A donor in a parabolic well and a perpendicular magnetic field

The confinement has ω_z = 2, and B = 0.5 lies along z. In effective atomic units and without spin, H = ½(p + A)² + 2z² − 1/r, with A = (−0.25y, 0.25x, 0). Enclose E, the lowest level with L_z = m = 0 and even parity under z → −z, in the 3D continuum.

Bounds, including intermediate ones, are rounded outwards (lower ones down, upper ones up). Gaps and percentages come from the printed numbers.

In this sector H = H₀ − 1/r with H₀ = ½p² + 0.03125ρ² + 2z², where ρ² = x² + y². Its transverse frequency is 0.25. Its spectrum in the sector starts at E₀ = 0.25 + 0.5·2 = 1.25.

Dropping the harmonic terms leaves the Coulomb level n = 1, so E ≥ −1/2. By the diamagnetic inequality, 0.33(p + A)² − 1/r ≥ −0.5/0.66. The rest of H is at least 0.668, so E ≥ −0.090. Giving 0.335p² to the attraction puts its level n = 1 at −0.5/0.67. Then H₀ − 0.335p² starts at 1.25·√0.33 ≥ 0.718. Together, E ≥ −0.029. From above, the trial function e^(−λr) with nℓ = 1s has ⟨H⟩ = 0.5λ² − λ + 2.0625/λ², and λ = 1.8 gives E ≤ 0.457.

To prove E ≥ ε, show that H − ε has no negative eigenvalue. For a share t of the kinetic energy, write H − ε = [t(p² + λ²)/2 − 1/r] + W. The bracket is diagonal in the Sturmians, which are Coulomb functions with the common exponent λ and ⟨1/r⟩ = 1. Its entries are tλn − 1, with n = radial nodes + ℓ + 1, so only the first few are negative. If W ≥ 0, then W ≥ WP(PWP)⁻¹PW for any projector P (Aronszajn), and with P on a few Sturmians that leaves a finite matrix. For one function φ, with w = ⟨s, Wφ⟩ on each Sturmian s, the determinant changes sign, so that one negative eigenvalue is lifted, if ⟨φ, Wφ⟩ + Σw²/(tλn − 1) < 0. Sturmians left out of a table have w = 0.

Take t = 0.362, λ = 2.2 and ε = 0.116. Then H₀ − 0.181p² starts at 1.25·√0.638 ≥ 0.99843. That is at least ε + tλ²/2 = 0.99204, so W ≥ 0. For the single Sturmian φ with nℓ = 1s,
  Wφ = [1.4036/r − 2.536 + 0.03125ρ² + 2z²]φ.
The table has each operator's element between s and φ at λ = 1. By scaling, w is their sum with the weights −2.536/2.2 ≈ −1.1527, 0.03125/2.2³ ≈ 0.0029348 and 2/2.2³ ≈ 0.18783, plus 1.4036 for s = φ.
s (nℓ) | overlap | ρ² | z² | w | tλn − 1 | w²/(tλn − 1)
1s | 1 | 2 | 1 | 0.4446 | −0.2036 | −0.9709
2s | −√2/2 | −3√2 | −3√2/2 | 0.4042 | 0.5928 | 0.2756
3s | 0 | 2√3 | √3 | 0.3355 | 1.3892 | 0.08103
3d | 0 | −√6 | √6 | 0.4529 | 1.3892 | 0.1477
4s | 0 | −1 | −1/2 | −0.09685 | 2.1856 | 0.0043
4d | 0 | 1 | −1 | −0.1849 | 2.1856 | 0.01564
The last column and ⟨φ, Wφ⟩ = 0.4446 add up to −0.0020 < 0. That lifts the bracket's only negative entry, so E ≥ 0.116.

A mixture φ = Σ c·s does better, at t = 0.28, λ = 2.5 and ε = 0.15. Then H₀ − 0.14p² starts at 1.25·√0.72 ≥ 1.0606. That covers ε + tλ²/2 = 1.025. With ⟨X⟩ for ⟨s, Xφ⟩ at λ = 2.5,
  w = ⟨s, Wφ⟩ = 1.8·n·c − 3.275⟨1⟩ + 0.03125⟨ρ²⟩ + 2⟨z²⟩.
s (nℓ) | c | ⟨1⟩ | ⟨ρ²⟩ | ⟨z²⟩ | w | tλn − 1 | w²/(tλn − 1)
1s | 10 | 4.8485 | 2.2514 | 0.89053 | 3.973 | −0.3 | −52.62
2s | −3 | −5.228 | −5.958 | −2.147 | 1.842 | 0.4 | 8.482
3s | 0 | 1.4697 | 6.8845 | 2.0846 | −0.4289 | 1.1 | 0.17
3d | −1 | −1.200 | −4.510 | 1.822 | 2.033 | 1.1 | 3.757
4s | 0 | 0 | −3.868 | −0.7580 | −1.637 | 1.8 | 1.489
4d | 0 | 0.4899 | 3.837 | −0.5447 | −2.574 | 1.8 | 3.681
5s | 0 | 0 | 0.9577 | −0.04696 | −0.06399 | 2.5 | 0.0016
5d | 0 | 0 | −1.3459 | −0.41377 | −0.8696 | 2.5 | 0.30
5g | 0 | 0 | 1.124 | −1.124 | −2.213 | 2.5 | 1.959
6s | 0 | 0 | −0.06400 | 0.06400 | 0.1260 | 3.2 | 0.0050
6d | 0 | 0 | 0.1710 | 0.1882 | 0.3817 | 3.2 | 0.046
6g | 0 | 0 | −0.3555 | 0.3555 | 0.6999 | 3.2 | 0.15
Here Σ cw = 32.17 and the last column sums to −32.58. Their total is negative, so E ≥ 0.15.

Now P takes all Sturmians with n ≤ N. The upper bound is Rayleigh–Ritz's in the same shells, with its own λ, and both are checked in interval arithmetic.
N | functions | λ | t | lower | upper | gap/binding | seconds, given λ
1 | 1 | 2.1 | 0.39 | 0.116 | 0.46 | 0.32 | 0.01
2 | 2 | 3 | 0.216 | 0.127 | 0.37 | 0.23 | 0.01
3 | 4 | 2.4 | 0.302 | 0.171 | 0.222 | 0.048 | 0.01
5 | 9 | 3 | 0.206 | 0.1831 | 0.1932 | 0.0095 | 0.01
7 | 16 | 3 | 0.2058 | 0.18770 | 0.18907 | 0.0013 | 0.02
10 | 30 | 3 | 0.2057 | 0.188228 | 0.18838 | 1.4e-4 | 0.02
14 | 56 | 4 | 0.1228 | 0.1882649 | 0.1882709 | 5.7e-6 | 0.03
20 | 110 | 4 | 0.1228 | 0.188267800 | 0.188267900 | 9.4e-8 | 0.08
The binding energy obeys 1.061732100 ≤ E₀ − E ≤ 1.061732200, and relative gaps use its lower end. The earlier lower bounds fall short of the best upper one by 65% (free atom), 26% (diamagnetic inequality), 20% (shared kinetic energy), 6.8% (one-function projection) and 3.6% (mixture). For a host like InAs (mass 0.023, permittivity 15) the energy unit is 2.78 meV, so this level lies about 2.95 meV below E₀ at 0.276 T.

Perturbation theory from −1/2 adds 2.0625 at first order, and −15609/1024 (ℓ = 0) and −6615/512 (ℓ = 2) at second order. Its total, −26.6, is below the best lower bound by 2520% of the binding energy.

Keeping only the lowest angular momenta, at N = 10 and the same λ, with t searched afresh:
max ℓ | its weight in ψ at N = 20 (uncertified) | lower | upper
0 | 0.9402 | 0.147 | 0.35
2 | 0.0546 | 0.1831 | 0.211
4 | 0.0046 | 0.18757 | 0.1918
6 | 5.0e-4 | 0.18814 | 0.18884

The best Ritz function's moments (uncertified), with the first trial's in brackets, are ⟨1/r⟩ ≈ 1.43 (1.80), ⟨ρ²⟩ ≈ 1.08 (0.617) and ⟨z²⟩ ≈ 0.209 (0.309).

Varying a factor on the confining frequencies:
factor | E₀ | binding at least | at most
0.3 | 0.55 | 0.8863 | 0.8864
0.7 | 0.95 | 1.0044 | 1.0046
1 | 1.25 | 1.0617 | 1.0618
1.4 | 1.65 | 1.1188 | 1.1189

The sector's lowest level of H + gρ² is concave in g, and its slope is the mean ⟨ρ²⟩. So the chords between lower bounds at ±g and E ≤ 0.188267900 enclose that mean.
g | lower at g | lower at −g | mean ≥ | ≤
0.009 | 0.197873862 | 0.178354641 | 1.067 | 1.102
0.0009 | 0.189241434 | 0.187290965 | 1.0817 | 1.0855
0.00009 | 0.188365259 | 0.188170184 | 1.0817 | 1.0858
The magnetic moment is −dE/dB = −0.125⟨ρ²⟩, so it lies between −0.13569 and −0.13521.